Si–H stretches of chloro(vinyl)silane with 2 quanta

In chloro(vinyl)silane (SMILES C=C[SiH2]Cl), with the dihedral Cl–Si–C–C near 120°, take 2 Si–H bonds that share their Si atom, namely those of the SiH₂ group, and no other motion. With Δrᵢ a bond's extension and Morse parameters a = (1.47, 1.48) Å⁻¹, let xᵢ = aᵢΔrᵢ ∈ ℝ, pᵢ = −i∂/∂xᵢ and yᵢ = 1 − exp(−xᵢ). Masses, angles and B3LYP/def2-SVP force constants, rounded, give in cm⁻¹

H = 37.4p₁² + 38p₂² − 0.92p₁p₂ + 33700y₁² + 33100y₂² + 630y₁y₂.

With eigenvalues E₀ ≤ E₁ ≤ … counted by multiplicity, enclose the cluster E₃ to E₅, in which the bonds share 2 quanta. All claims are about this model, not about experiment.

Bounds, including derived ones and the highest Ritz value, are rounded outwards (lower ones down, upper ones up), and the fraction paid for each cross term is rounded up. Percentages come from the printed numbers.

Uncoupled, the Morse levels are 2245.333(v + ½) − 37.4(v + ½)² for bond 1 and 2243.034(v + ½) − 38(v + ½)² for bond 2. In products of those states the cluster's diagonal energies are 6492.5 for |20⟩; 6564.5 for |11⟩; 6484.3 for |02⟩. Moving one quantum gives elements such as ⟨20|H|11⟩ = −4.1; for harmonic bonds 1 and 2 with a single quantum it would be −0.46·29.76 + 315/29.76 = −3.1, where 29.76 is the geometric mean of √(33700/37.4) and √(33100/38). The eigenvalues of this block are the usual local-mode estimate, and are not bounds.

To count levels, pay for each cross term out of its two squares (2|ab| ≤ a² + b²). That leaves 0.987 of the pᵢ² terms and 0.99 of the yᵢ² terms, so H is at least a sum of Morse oscillators with levels 2219.509(v + ½) − 36.9138(v + ½)² for bond 1 and 2217.236(v + ½) − 37.506(v + ½)² for bond 2. It gives E₃ ≥ 6409.2, which is 74.5 too low. But it has just 6 states with at most 2 quanta, and the lowest of the others, |03⟩, proves E₆ ≥ 8401.4.

That is 1836 above the highest Ritz value in those 6 products, 6565.07, so Temple's inequality, with that Ritz vector's variance, gives E₅ ≥ 6563.87. For the other levels it would divide by spacings inside the cluster. Lehmann's method needs only the outer gap: if (H − λ)(H − 8401.4) is negative on a j-dimensional space, then E_(6−j) > λ. The table gives the distance between Lehmann's and Ritz's bounds before rounding (but with their floating-point margins), for three levels and for the widest in the cluster, which is also given relative to the cluster's spread of 80.9.

quanta in the basis | functions | E₀ | E₃ | E₅ | widest | widest/spread | time
≤ 2 | 6 | 0.0063 | 0.86 | 1.2 | 1.2 | 1.5% | 20 ms
≤ 4 | 15 | 2.6×10⁻⁵ | 0.091 | 0.11 | 0.11 | 0.14% | 20 ms
≤ 6 | 28 | 2.5×10⁻⁷ | 0.00084 | 0.00089 | 0.00089 | 0.0011% | 30 ms
≤ 8 | 45 | 2.0×10⁻⁸ | 1.4×10⁻⁵ | 1.2×10⁻⁵ | 1.4×10⁻⁵ | 1.7×10⁻⁵% | 40 ms

The best enclosures are 2225.38104 ≤ E₀ ≤ 2225.38105 and the following. The last column is the Ritz state's weight on products with all quanta in one bond, uncertified.

level | enclosure | block's eigenvalue | which is | weight
E₃ | [6483.68341, 6483.68343] | 6484.073 | too high | 1.00
E₄ | [6491.88288, 6491.88291] | 6492.272 | too high | 1.00
E₅ | [6564.54963, 6564.54965] | 6564.932 | too high | 0.01

The same calculation encloses the lower clusters. The lowest 2 levels of a cluster span [6.8668, 6.8670] with 1 quantum and [8.1994, 8.1995] with 2. So for these Si–H bonds the span provably grows from 1 to 2 quanta.

Gaps and ratios use the printed bounds unless stated. Intermediate decimals and uncertified values are each rounded from full precision.